A one-dimensional cluster ABC with contact forces

The real line holds one particle A of mass 3, one particle B of mass 5 and one particle C of mass 3. H = Σpᵢ²/2mᵢ + Σgᵢⱼδ(xᵢ − xⱼ) over three pairs (ħ = 1), where g(AB) = −2, g(AC) = 1 and g(BC) = −1. Is ABC stable, and where is the bottom E of its spectrum?

Decimal bounds, including those on the margin of stability, are rounded outwards (lower ones down, upper ones up). Percentages come from the printed bounds.

A pair of reduced mass μ has the cusp exp(−κ|x|), with κ = −μg: κ(AB) = 2 × 15/8 = 15/4, κ(AC) = −1 × 3/2 = −3/2 and κ(BC) = 1 × 15/8 = 15/8. So AB is bound at −½ × 15/4 × 2 = −15/4 and BC is bound at −½ × 15/8 × 1 = −15/16.

Hall–Post: the internal kinetic energy is the sum of the pairs' relative ones with weights (mᵢ + mⱼ)/11, and each weight divides that pair's energy. Dropping the AC repulsion leaves E ≥ −(15/4)/(8/11) − (15/16)/(8/11) = −825/128 ≥ −6.4454.

Barta: E is at least the least Hψ/ψ of any positive ψ. The product ψ of the three cusps cancels every δ, and decays in each gap at the rate a = Σκ of the pairs spanning it. With vᵢ = −∂ᵢ ln ψ/mᵢ, the three orderings up to reflection have
ordering | a | v | Hψ/ψ = −Σ½mv² | probability
ABC | 9/4, 3/8 | −3/4, 3/8, 1/8 | −27/32 − 45/128 − 3/128 = −39/32 | 15/22
ACB | 9/4, 45/8 | −3/4, −9/8, 9/8 | −27/32 − 243/128 − 405/128 = −189/32 | 1/22
BAC | 45/8, 3/8 | −9/8, 7/4, 1/8 | −405/128 − 147/32 − 3/128 = −249/32 | 3/11
The least value, in BAC, proves E ≥ −249/32 ≥ −7.7813. The probabilities go as 1/Πa, and averaging gives E ≤ −567/176 ≤ −3.2215.

The v need not be a gradient. Squaring ∂ᵢ + mᵢvᵢ proves E ≥ −max Σ½mv² whenever the separation speeds of two neighbours, before and after their exchange, add up to at least −2g: 4 for AB, −2 for AC and 2 for BC. The optimum rounds to this, with v reversed and negated in mirror images.
ordering | v | Σ½mv²
ABC | −1.4, 0.53, 0.51 | 4.0324
ACB | −0.3, −1.15, 0.87 | 4.011
BAC | −0.82, 1.25, 0.1 | 4.03975
In BAC, for instance, BA has 2.07 + 1.93 = 4 with ABC and AC has −1.15 − 0.85 = −2 with BCA. Hence E ≥ −4.03975.

For an upper bound, let the rate in a gap depend freely on the two groups that it separates: a = 3.6 for A–BC, 4.3 for B–AC and 0.38 for C–AB.
ordering | probability | v | Σ½mv² | contacts Σga
ABC | 0.5193 | −1.2, 0.644, 19/150 | 3.221 | −7.2 − 0.38 = −7.58
ACB | 0.0459 | −1.2, −7/30, 0.86 | 4.091 | 3.6 − 4.3 = −0.7
BAC | 0.4348 | −0.86, 98/75, 19/150 | 4.434 | −8.6 + 0.38 = −8.22
The unrounded entries give E ≤ −3.7541, and sums of 3, 8 and 24 such functions give −3.7861, −3.8361 and −3.8384 (0.63 s).

Against E ≤ −3.8384, relative gaps are 68% for Hall–Post, 103% for Barta and 5.1% for the unrounded v, whose bound is −4.0324 (8 ms). Dropping the AC repulsion lowers that to −4.805. Uncertified, the optimum's multipliers (and the trial state) give probability 0.420 (0.494) to ABC, 0.433 (0.428) to BAC and 0.147 (0.078) to ACB, while ⟨δ⟩ is 3.52 (3.67) for AB, 0.27 (0.43) for AC and 1.28 (0.77) for BC.

Thresholds are −15/4 for C + AB, −15/16 for A + BC and 0 for B + AC. So ABC is stable, by at least 0.0884 and at most 0.2824, against C + AB.